Two strictly correlated electrons in a dome-shaped dot with a dome-shaped core

In the continuous plane, two electrons have a density ρ that is the sum of a part ∝ (1 − r²/4) for r < 2, holding 0.25, and a part ∝ (1 − r²/100)^(3/2) for r < 10, holding 1.75. Pairs at distance d repel with w = 1/d. V is the least mean repulsion of any plan, a joint distribution of the two positions with density ρ.

Bounds on the repulsion are rounded outwards (lower ones down, upper ones up). Gaps come from the printed numbers.

The distance is at most r₁ + r₂, with equality on opposite sides of the centre. Its mean is therefore at most ∫rρ ≈ 0.25·(16/15) + 1.75·4.909 ≈ 8.857, and as w is falling and convex, V ≥ w(∫rρ) ≥ 0.112. Placing the second electron at −r₁ gives V ≤ ∫ρ/(4r) ≤ 0.213. Convexity also makes it best to match small radii with large ones, since swapping partners brings two distances closer together whenever one pair has both larger radii. With N(r) the mean number within r, the optimal plan has N(r₁) = t and N(r₂) = 2 − t, for t uniform in (0, 1). The two radii meet at r = 4.48.

To bound its energy, cut t into K equal slices. Since w is convex, a pair's mean repulsion in a slice is at least w at its mean distance (Jensen), and at most the chord of w there, drawn across all distances that the positions' ranges allow (w at the least, if they are unbounded). For K = 5, with the chords from unrounded radii:
t | inner radius | outer radius | mean distance | repulsion ≥ | ≤
0 to 0.2 | 0 to 1.17 | 7.62 to 10.0 | 0.7545 + 8.350 | 0.10983 | 0.11380
0.2 to 0.4 | 1.17 to 1.89 | 6.68 to 7.62 | 1.511 + 7.125 | 0.11579 | 0.11687
0.4 to 0.6 | 1.89 to 2.92 | 5.90 to 6.68 | 2.431 + 6.282 | 0.11477 | 0.11603
0.6 to 0.8 | 2.92 to 3.74 | 5.18 to 5.90 | 3.343 + 5.541 | 0.11256 | 0.11342
0.8 to 1 | 3.74 to 4.48 | 4.48 to 5.18 | 4.115 + 4.832 | 0.11176 | 0.11250

Averaging over the slices, with the last upper bound standing for V in gap/V:
K | V ≥ | V ≤ | gap/V | time
1 | 0.112 | 0.156 | 39% | <0.01 s
2 | 0.1129 | 0.1224 | 8.4% | <0.01 s
5 | 0.112942 | 0.114524 | 1.4% | <0.01 s
20 | 0.112963 | 0.113076 | 0.10% | 0.03 s
100 | 0.1129649 | 0.1129704 | 0.0049% | 0.1 s
500 | 0.112965062 | 0.112965352 | 0.00026% | 0.6 s

The dual certificate is the Kantorovich potential u, with u′(r) = w′(r + f), where f is the partner's radius, and u(∞) = 0. Then u(r₁) + u(r₂) − w(d) is greatest on the plan, where it equals 0.225, so V = ∫ρu − 0.225. Uncertified values:
r | N(r) | f | w(r + f) | u(r) | u(f)
0.24 | 0.010 | 9.35 | 0.104 | 0.222 | 0.107
0.55 | 0.050 | 8.72 | 0.108 | 0.219 | 0.114
0.99 | 0.150 | 7.91 | 0.112 | 0.213 | 0.124
1.5 | 0.299 | 7.12 | 0.116 | 0.207 | 0.134
2.2 | 0.454 | 6.458 | 0.116 | 0.197 | 0.143
2.9 | 0.595 | 5.92 | 0.113 | 0.188 | 0.150
3.5 | 0.738 | 5.41 | 0.112 | 0.180 | 0.157
4.1 | 0.895 | 4.85 | 0.112 | 0.173 | 0.164
4.7 | 1.062 | 4.25 | 0.112 | 0.165 | 0.171
5.5 | 1.289 | 3.39 | 0.112 | 0.155 | 0.182
6.7 | 1.605 | 1.87 | 0.117 | 0.140 | 0.202
7.9 | 1.848 | 0.996 | 0.112 | 0.124 | 0.213